Frustration among twelve commuting Pauli strings on six qubits

Each site has a spin ½ with Pauli matrices X, Y, Z, and a string is a product of these. Using the relations among its commuting terms, find the lowest eigenvalue E₀ of
  (a) H = −5Y₁X₂ − 4Z₄Z₆ − 3Z₁Z₂X₅ − 2X₁Y₂X₅ − 2Y₁X₃Z₅ + 4Z₃Z₄X₅ − 2X₃X₄Y₆ − 3Z₃X₅Z₆ + 2X₁Z₂X₃Y₅ − 4Y₁X₂Z₄Z₆ + 3X₂Y₄Z₅X₆ − 2Y₃Y₄X₅Y₆
  (b) H = −4Z₁X₂ − 4Z₄X₆ − 2Y₁Y₂X₅ + 2Z₁Z₃Z₅ − 2Z₃X₄Y₆ + 4X₁Y₂Z₃Y₅ + 4Y₁Z₂Z₃Y₅ − 2Z₁X₂Z₄X₆ + 5Z₁Y₃Z₄Y₅ + 5Z₁Y₄Z₅Z₆ − 5X₂Y₃Z₄Y₅ + 5X₂Y₃Y₅X₆
  (c) H = −5X₁Z₂ − 4X₄X₆ − 2Z₂X₃Z₅ − 5Z₃X₄X₅ + 4X₃Y₄Y₆ + 5X₃Z₄Z₆ − 5Z₃X₅X₆ − 4Y₁Y₂X₃Y₅ − 5Z₁X₂X₃Y₅ − 5Z₁Y₂Z₃X₆ − 2X₁Z₄Z₅Z₆ − 5Z₂Y₃Y₅X₆
  (d) H = −Z₁Z₂ + X₄X₆ − Z₁X₃Z₅ − Z₂X₃Z₅ − Z₃X₄X₅ + Z₃X₅X₆ − Y₁Y₂Z₃X₄ − Z₁Z₄Z₅Z₆ − Z₂Y₃Y₅X₆ − Z₂Y₄Z₅Y₆ − Z₂Z₄Z₅Z₆ + Y₃Y₄X₅Z₆

(a) Give each string the sign that H favours: g₁ = Y₁X₂, g₂ = Z₄Z₆, g₃ = Z₁Z₂X₅, g₄ = X₁Y₂X₅, g₅ = Y₁X₃Z₅, g₆ = −Z₃Z₄X₅, g₇ = X₃X₄Y₆, g₈ = Z₃X₅Z₆, g₉ = −X₁Z₂X₃Y₅, g₁₀ = Y₁X₂Z₄Z₆, g₁₁ = −X₂Y₄Z₅X₆, g₁₂ = Y₃Y₄X₅Y₆. With the projectors uₖ = (1 − gₖ)/2,
  H = −36 + 10u₁ + 8u₂ + 6u₃ + 4u₄ + 4u₅ + 8u₆ + 4u₇ + 6u₈ + 4u₉ + 8u₁₀ + 6u₁₁ + 4u₁₂.

Where a product is −1, at least one factor is −1. Among the frustrated products are
  g₂g₆g₈ = (−Z₃X₅Z₆)(Z₃X₅Z₆) = −1, so u₂ + u₆ + u₈ ≥ 1
  g₅g₇g₁₀g₁₁ = (Y₁X₄Z₅Y₆)(Y₁X₂Z₄Z₆)(−X₂Y₄Z₅X₆) = (X₂Y₄Z₅X₆)(−X₂Y₄Z₅X₆) = −1, so u₅ + u₇ + u₁₀ + u₁₁ ≥ 1
  g₂g₄g₆g₉g₁₁g₁₂ = (X₁Y₂Z₄X₅Z₆)(−Z₃Z₄X₅)(−X₁Z₂X₃Y₅)(−X₂Y₄Z₅X₆)(Y₃Y₄X₅Y₆) = (−X₁Y₂Z₃Z₆)(−X₁Z₂X₃Y₅)(−X₂Y₄Z₅X₆)(Y₃Y₄X₅Y₆) = (−X₂Y₃Y₅Z₆)(−X₂Y₄Z₅X₆)(Y₃Y₄X₅Y₆) = (−Y₃Y₄X₅Y₆)(Y₃Y₄X₅Y₆) = −1, so u₂ + u₄ + u₆ + u₉ + u₁₁ + u₁₂ ≥ 1
With weights 6, 4 and 2 they add up to 8u₂ + 2u₄ + 4u₅ + 8u₆ + 4u₇ + 6u₈ + 2u₉ + 4u₁₀ + 6u₁₁ + 2u₁₂ ≥ 12. No coefficient exceeds H's, so E₀ ≥ −36 + 12 = −24.

The strings g₁, g₂, g₃, g₅, g₆ and g₇ are independent, so some state has g₁ = g₂ = g₃ = g₅ = g₆ = g₇ = 1. In it
  g₄ = g₁g₃ = 1
  g₈ = −g₂g₆ = −1
  g₉ = g₃g₅ = 1
  g₁₀ = g₁g₂ = 1
  g₁₁ = −g₁g₂g₅g₇ = −1
  g₁₂ = g₆g₇ = 1
It pays for g₈ and g₁₁, and has energy −36 + 6 + 6 = −24. The bounds meet, so E₀ = −24.

(b) Let g₁ = Z₁X₂, g₂ = Z₄X₆, g₃ = Y₁Y₂X₅, g₄ = −Z₁Z₃Z₅, g₅ = Z₃X₄Y₆, g₆ = −X₁Y₂Z₃Y₅, g₇ = −Y₁Z₂Z₃Y₅, g₈ = Z₁X₂Z₄X₆, g₉ = −Z₁Y₃Z₄Y₅, g₁₀ = −Z₁Y₄Z₅Z₆, g₁₁ = X₂Y₃Z₄Y₅, g₁₂ = −X₂Y₃Y₅X₆. Then
  H = −44 + 8u₁ + 8u₂ + 4u₃ + 4u₄ + 4u₅ + 8u₆ + 8u₇ + 4u₈ + 10u₉ + 10u₁₀ + 10u₁₁ + 10u₁₂.

Among the frustrated products are
  g₁g₆g₇ = (Y₁Z₂Z₃Y₅)(−Y₁Z₂Z₃Y₅) = −1, so u₁ + u₆ + u₇ ≥ 1
  g₁g₉g₁₁ = (−X₂Y₃Z₄Y₅)(X₂Y₃Z₄Y₅) = −1, so u₁ + u₉ + u₁₁ ≥ 1
  g₂g₁₁g₁₂ = (X₂Y₃Y₅X₆)(−X₂Y₃Y₅X₆) = −1, so u₂ + u₁₁ + u₁₂ ≥ 1
With weights 6, 2 and 8 they add up to 8u₁ + 8u₂ + 6u₆ + 6u₇ + 2u₉ + 10u₁₁ + 8u₁₂ ≥ 16, so E₀ ≥ −44 + 16 = −28.

The strings g₁, g₂, g₃, g₄, g₅ and g₉ are independent, so some state has g₁ = g₂ = −1, g₃ = g₄ = g₅ = g₉ = 1. In it
  g₆ = g₃g₄ = 1
  g₇ = −g₁g₃g₄ = 1
  g₈ = g₁g₂ = 1
  g₁₀ = −g₂g₄g₅ = 1
  g₁₁ = −g₁g₉ = 1
  g₁₂ = g₁g₂g₉ = 1
It pays for g₁ and g₂, and has energy −44 + 8 + 8 = −28. The bounds meet, so E₀ = −28.

(c) Let g₁ = X₁Z₂, g₂ = X₄X₆, g₃ = Z₂X₃Z₅, g₄ = Z₃X₄X₅, g₅ = −X₃Y₄Y₆, g₆ = −X₃Z₄Z₆, g₇ = Z₃X₅X₆, g₈ = Y₁Y₂X₃Y₅, g₉ = Z₁X₂X₃Y₅, g₁₀ = Z₁Y₂Z₃X₆, g₁₁ = X₁Z₄Z₅Z₆, g₁₂ = Z₂Y₃Y₅X₆. Then
  H = −51 + 10u₁ + 8u₂ + 4u₃ + 10u₄ + 8u₅ + 10u₆ + 10u₇ + 8u₈ + 10u₉ + 10u₁₀ + 4u₁₁ + 10u₁₂.

Among the frustrated products are
  g₂g₅g₆ = (X₃Z₄Z₆)(−X₃Z₄Z₆) = −1, so u₂ + u₅ + u₆ ≥ 1
  g₁g₃g₆g₁₁ = (X₁X₃Z₅)(−X₃Z₄Z₆)(X₁Z₄Z₅Z₆) = (−X₁Z₄Z₅Z₆)(X₁Z₄Z₅Z₆) = −1, so u₁ + u₃ + u₆ + u₁₁ ≥ 1
With weights 8 and 2 they add up to 2u₁ + 8u₂ + 2u₃ + 8u₅ + 10u₆ + 2u₁₁ ≥ 10, so E₀ ≥ −51 + 10 = −41.

The strings g₁, g₂, g₃, g₄, g₅ and g₈ are independent, so some state has g₁ = g₂ = g₃ = g₄ = g₅ = g₈ = 1. In it
  g₆ = −g₂g₅ = −1
  g₇ = g₂g₄ = 1
  g₉ = g₁g₈ = 1
  g₁₀ = g₁g₂g₃g₄g₈ = 1
  g₁₁ = g₁g₂g₃g₅ = 1
  g₁₂ = g₂g₃g₄ = 1
It pays for g₆, and has energy −51 + 10 = −41. The bounds meet, so E₀ = −41.

(d) Let g₁ = Z₁Z₂, g₂ = −X₄X₆, g₃ = Z₁X₃Z₅, g₄ = Z₂X₃Z₅, g₅ = Z₃X₄X₅, g₆ = −Z₃X₅X₆, g₇ = Y₁Y₂Z₃X₄, g₈ = Z₁Z₄Z₅Z₆, g₉ = Z₂Y₃Y₅X₆, g₁₀ = Z₂Y₄Z₅Y₆, g₁₁ = Z₂Z₄Z₅Z₆, g₁₂ = −Y₃Y₄X₅Z₆. Then
  H = −12 + 2u₁ + 2u₂ + 2u₃ + 2u₄ + 2u₅ + 2u₆ + 2u₇ + 2u₈ + 2u₉ + 2u₁₀ + 2u₁₁ + 2u₁₂.

Among the frustrated products are
  g₄g₆g₉ = (−Z₂Y₃Y₅X₆)(Z₂Y₃Y₅X₆) = −1, so u₄ + u₆ + u₉ ≥ 1
  g₃g₅g₈g₁₂ = (Z₁Y₃X₄Y₅)(Z₁Z₄Z₅Z₆)(−Y₃Y₄X₅Z₆) = (Y₃Y₄X₅Z₆)(−Y₃Y₄X₅Z₆) = −1, so u₃ + u₅ + u₈ + u₁₂ ≥ 1
With weights 2 and 2 they add up to 2u₃ + 2u₄ + 2u₅ + 2u₆ + 2u₈ + 2u₉ + 2u₁₂ ≥ 4, so E₀ ≥ −12 + 4 = −8.

The strings g₁, g₂, g₃, g₅, g₇ and g₈ are independent, so some state has g₁ = g₂ = g₃ = g₅ = g₇ = g₈ = 1. In it
  g₄ = g₁g₃ = 1
  g₆ = g₂g₅ = 1
  g₉ = −g₁g₂g₃g₅ = −1
  g₁₀ = g₁g₂g₈ = 1
  g₁₁ = g₁g₈ = 1
  g₁₂ = −g₃g₅g₈ = −1
It pays for g₉ and g₁₂, and has energy −12 + 2 + 2 = −8. The bounds meet, so E₀ = −8.